Barta bounds for the 2pπ level of ClH¹⁷⁺ at R = 0.8

An electron in ℝ³ has H = −½Δ − 17/r_A − 1/r_B in atomic units, with A and B fixed 0.8 apart. With ξ = (r_A+r_B)/0.8 and η = (r_B−r_A)/0.8, 2pπ is ρe^(iφ)f(ξ)g(η), in cylindrical ρ and φ, where f has no node and g has no node. We enclose its energy E without any integral.

Bounds are rounded outwards (lower ones down, upper ones up). Gaps come from the printed bounds.

The atomic ψ = ρe^(iφ)exp(−(17/2)r_A) has Hψ/ψ = −289/8 − 1/r_B, which has no floor. With both cusps, ρe^(iφ)exp(−(17/2)r_A − (1/2)r_B) has Hψ/ψ = −145/4 − (17/4)cos θ, where AB subtends θ at the electron, so −81/2 ≤ E ≤ −32.

For E = −(25/8)p², 2r_Ar_B(H−E) acts on fg as the sum of
X = −(ξ²−1)∂² − 4ξ∂ + p²(ξ²−1) − 14.4ξ and Y = −(1−η²)∂² + 4η∂ + p²(1−η²) − 12.8η.
X's lowest eigenvalue α and Y's lowest β grow with p and cancel at 2pπ, so α + β ≥ 0 at some p proves E ≥ −(25/8)p². By Barta's inequality they lie within the ranges of Xf/f and Yg/g for positive trial functions.

From below, take p = 3.47, t = (ξ−1)/(ξ+1) in [0,1), and f = (ξ+1)^(0.08) e^(−3.47ξ)h(t). Then Xf/f has the term (6.94×2.08 − 14.4)ξ ≥ 0.0352, and the rest is −0.7152 − 0.0864t − [t(1−t)²h″ + (2 − 15.72t − 0.16t²)h′]/h. Put h = exp(∫v dt) with v = 0.01. That makes the rest
−0.7352 + 0.0707t + 0.0018t² − 0.0001t³,
which runs from −0.7352 at t = 0 to −0.6628 at 1. Adding the ξ term's 0.0352, α ≥ −0.700.
Put g = exp(∫v dη) with v = 3.22 + 0.2η. Then Yg/g = 12.0409 − 12.8η − 12.0409η² − (1−η²)(10.5684 + 1.288η + 0.04η²) + 4η(3.22 + 0.2η)
= 1.4725 − 1.208η − 0.7125η² + 1.288η³ + 0.04η⁴,
whose turning and end values are 0.7200 at η = −1, 1.7604 at −0.41, 0.7216 at 0.76 and 0.8800 at 1. So β ≥ 0.720, α + β ≥ 0.02, and E ≥ −(25/8)(3.47)² ≥ −37.63. Here and below, coefficients are shown rounded, but each step and value uses the exact ones.

From above, take p = 3.455, and f = (ξ+1)^(0.083) e^(−3.455ξ)h(t). Then Xf/f has the term (6.91×2.083 − 14.4)ξ ≤ −0.00647, and the rest is −0.7395 − 0.0899t − [t(1−t)²h″ + (2 − 15.654t − 0.166t²)h′]/h. Put h = exp(∫v dt) with v = 0.006. That makes the rest
−0.7515 + 0.0040t + 0.0011t² − (4×10⁻⁵)t³,
which runs from −0.7515 at t = 0 to −0.7465 at 1. Adding the ξ term's −0.00647, α ≤ −0.752.
Put g = exp(∫v dη) with v = 3.353 + 0.034η. Then Yg/g = 11.9370 − 12.8η − 11.9370η² − (1−η²)(11.2766 + 0.2280η + 0.0012η²) + 4η(3.353 + 0.034η)
= 0.6604 + 0.3840η − 0.5256η² + 0.2280η³ + 0.0012η⁴,
whose turning and end values are −0.4760 at η = −1, 0.7510 at 0.60, 0.7472 at 0.92 and 0.7480 at 1. So β ≤ 0.752, α + β ≤ 0, and E ≤ −(25/8)(3.455)² ≤ −37.303.

At p = 3.47, α's floor −0.700 becomes −0.77 without the coefficient 0.01. At p = 3.47, β's floor 0.720 becomes −12.00 without the coefficient 3.22 and −0.08 without the coefficient 0.2. Without (ξ+1)^(0.08), Xf/f would fall like −0.52ξ and give no bound.

Tuning p and the polynomials in the two exponents, of the listed degrees in t and η, gives these bounds on E. It starts from a fit to the finite-difference results below. The slack is how far the floors lie under α and β at the true p.
degrees | lower | upper | gap/(−E) | slack under α, β | time
0, 0 | −127 | −8 | 319% | 0.08, 14 | 2 ms
0, 1 | −40.6 | −37.2 | 9.1% | 0.08, 0.8 | 20 ms
1, 2 | −37.52 | −37.32 | 0.54% | 6×10⁻⁶, 0.07 | 50 ms
1, 3 | −37.365 | −37.334 | 0.083% | 6×10⁻⁶, 0.01 | 50 ms
2, 4 | −37.3397 | −37.3359 | 0.010% | <10⁻⁶, 0.001 | 80 ms
3, 6 | −37.33647 | −37.33631 | 0.00043% | <10⁻⁶, 4×10⁻⁵ | 0.1 s
4, 8 | −37.336359 | −37.336346 | 3.5×10⁻⁵% | <10⁻⁶, 2×10⁻⁶ | 0.1 s

Finite differences, uncertified, give E ≈ −37.3364 and α = −β ≈ −0.7513. At degree 2, the best Yg/g touches its floor at −1.00 (weight 0.06) and 0.76 (weight 0.94), the weights being the Lagrange multipliers of the search for the highest floor. As a distribution these have ⟨η⟩ = 0.65 and ⟨η²⟩ = 0.60, against the true 0.73 and 0.57.